How much frustration a ferromagnet on a modulated honeycomb lattice survives, J = (−1, −0.5, J₃, −0.25)

Spins 1/2 sit on an infinite honeycomb lattice with a periodic pattern of couplings. Its 2D cell has eight sites (A1 to A4, B1 to B4), and B2(−1,0) is B2 shifted by (−1,0) cells. Each cell's twelve bonds form four symmetry classes:
class 1, J₁ = −1: A1–A2, A3–A4 (making dimers)
class 2, J₂ = −0.5: B1–B2, B1–B2(−1,0), B3–B4, B3–B4(−1,0) (making chains)
class 3, J₃ > 0: A1–A2(1,0), A3–A4(1,0) (making dimers)
class 4, J₄ = −0.25: A1–B1, A2–B3, A3–B2, A4–B4(0,−1) (making dimers)
H = Σ J Sᵢ·Sⱼ counts each bond once, with ħ = 1. Bound J₃*, the largest J₃ at which the fully polarized state is a ground state.

Bounds are rounded outwards (lower ones down, upper ones up). Gaps come from the printed bounds.

Let p₁, p₂, p₃, p₄ average the singlet projector Π = 1/4 − S·S by class. A cell's energy exceeds the polarized state's by 2p₁ + 2p₂ − 2J₃p₃ + p₄. Three spins obey aΠ₁₂ + bΠ₂₃ ≥ Π₁₃/(1/a + 1/b) for a, b > 0, like conductances in series. The path A1–B1–B2–B1(1,0)–A1(1,0)–A2(1,0) spans a class-3 bond. Sharing each ferromagnetic coupling among that path's symmetry copies gives 1 to its one class-1 bond, 1/2 to each of its two class-2 bonds and 1/4 to each of its two class-4 bonds. So J₃* ≥ 1/(1 + 2 × 2 + 2 × 4) = 1/13.

To test a magnon, tilt the spins by small angles proportional to u = 5, 5, 0, 0, 1, 0, 1, 0 on A1, A2, A3, A4, B1, B2, B3, B4, changing sign with each step along the first axis. A bond's Π is then proportional to (Δu)², and by class Σ(Δu)² is 0, 4 × 1² = 4, 100 and 2 × 4² = 32. So J₃* ≤ (0.5 × 4 + 0.25 × 32)/100 = 1/10 = 0.1.

This optimized state lies below the polarized one for J₃ over its entry, by interval arithmetic.
state | J₃* ≤
one magnon, with Bloch phases (164°, 0°) per cell | 0.099
A search for compact bound states of two, three or four magnons found none that beats one magnon.

Spread the coefficients of 2p₁ + 2p₂ − 2J₃p₃ + p₄ over a cluster to make an operator W, perhaps with added terms whose weights cancel over equivalent places. If W ≥ 0, then summing its symmetry copies shows that no state lies below the polarized one, so J₃* ≥ J₃. Here are three of 38 clusters tried with tuned weights, each the best trade-off of bound and simplicity in its size range:
I, a hexagon with one of its six neighbours: A1, A2, B3, B4, B3(1,0), A2(1,0), A1(1,0)
II, a class-3 bond with its four neighbours and four further sites: A1, A2(1,0), B1, B3(1,0), A2, A1(1,0), B3, B1(1,0), B2, B4
III, B1 with its three neighbours and nine further sites: B1, A1, B2(−1,0), B2, A2, A2(1,0), A3(−1,0), A3, B1(−1,0), B1(1,0), A1(−1,0), A1(1,0), A4
The table has the best J₃ at which a search by Newton's method certified each, to 0.001, with the number of free weights in brackets.
cluster | sites | equal weights | tuned weights | added pair terms | added four-site terms | gap relative to 0.099 | seconds
I | 7 | 0.071 | 0.076 (3) | 0.083 (5) | none free | 16% | 0.1
II | 10 | 0.076 | 0.076 (2) | 0.083 (3) | none free | 16% | 0.2
III | 13 | 0.073 | 0.084 (11) | 0.098 (46) | not run | 1.0% | 6

At J₃ = 0.084, number the sites of III from 1 to 13 and share out these weights evenly:
Π, class 1, total 2: 0.634 over 2–5; 0.632 over 6–12; 0.734 over 8–13
Π, class 2, total 2: 0.634 over 1–3; 0.635 over 1–4; 0.365 over 3–9; 0.366 over 4–10
Π, class 3, total −0.168: −0.053 over 2–6; −0.053 over 5–11; −0.062 over 7–13
Π, class 4, total 1: 0.307 over 1–2; 0.186 over 3–7; 0.186 over 4–8; 0.16 over 9–11; 0.161 over 10–12
Interval Cholesky factorization proves W ≥ 0.00025 outside the polarized multiplet, where it vanishes, so J₃* ≥ 0.084.

The best lower bound is the table's entry for III with added pair terms, whose certificate isn't printed. So 0.098 ≤ J₃* ≤ 0.099. The two sides are only 0.001 apart.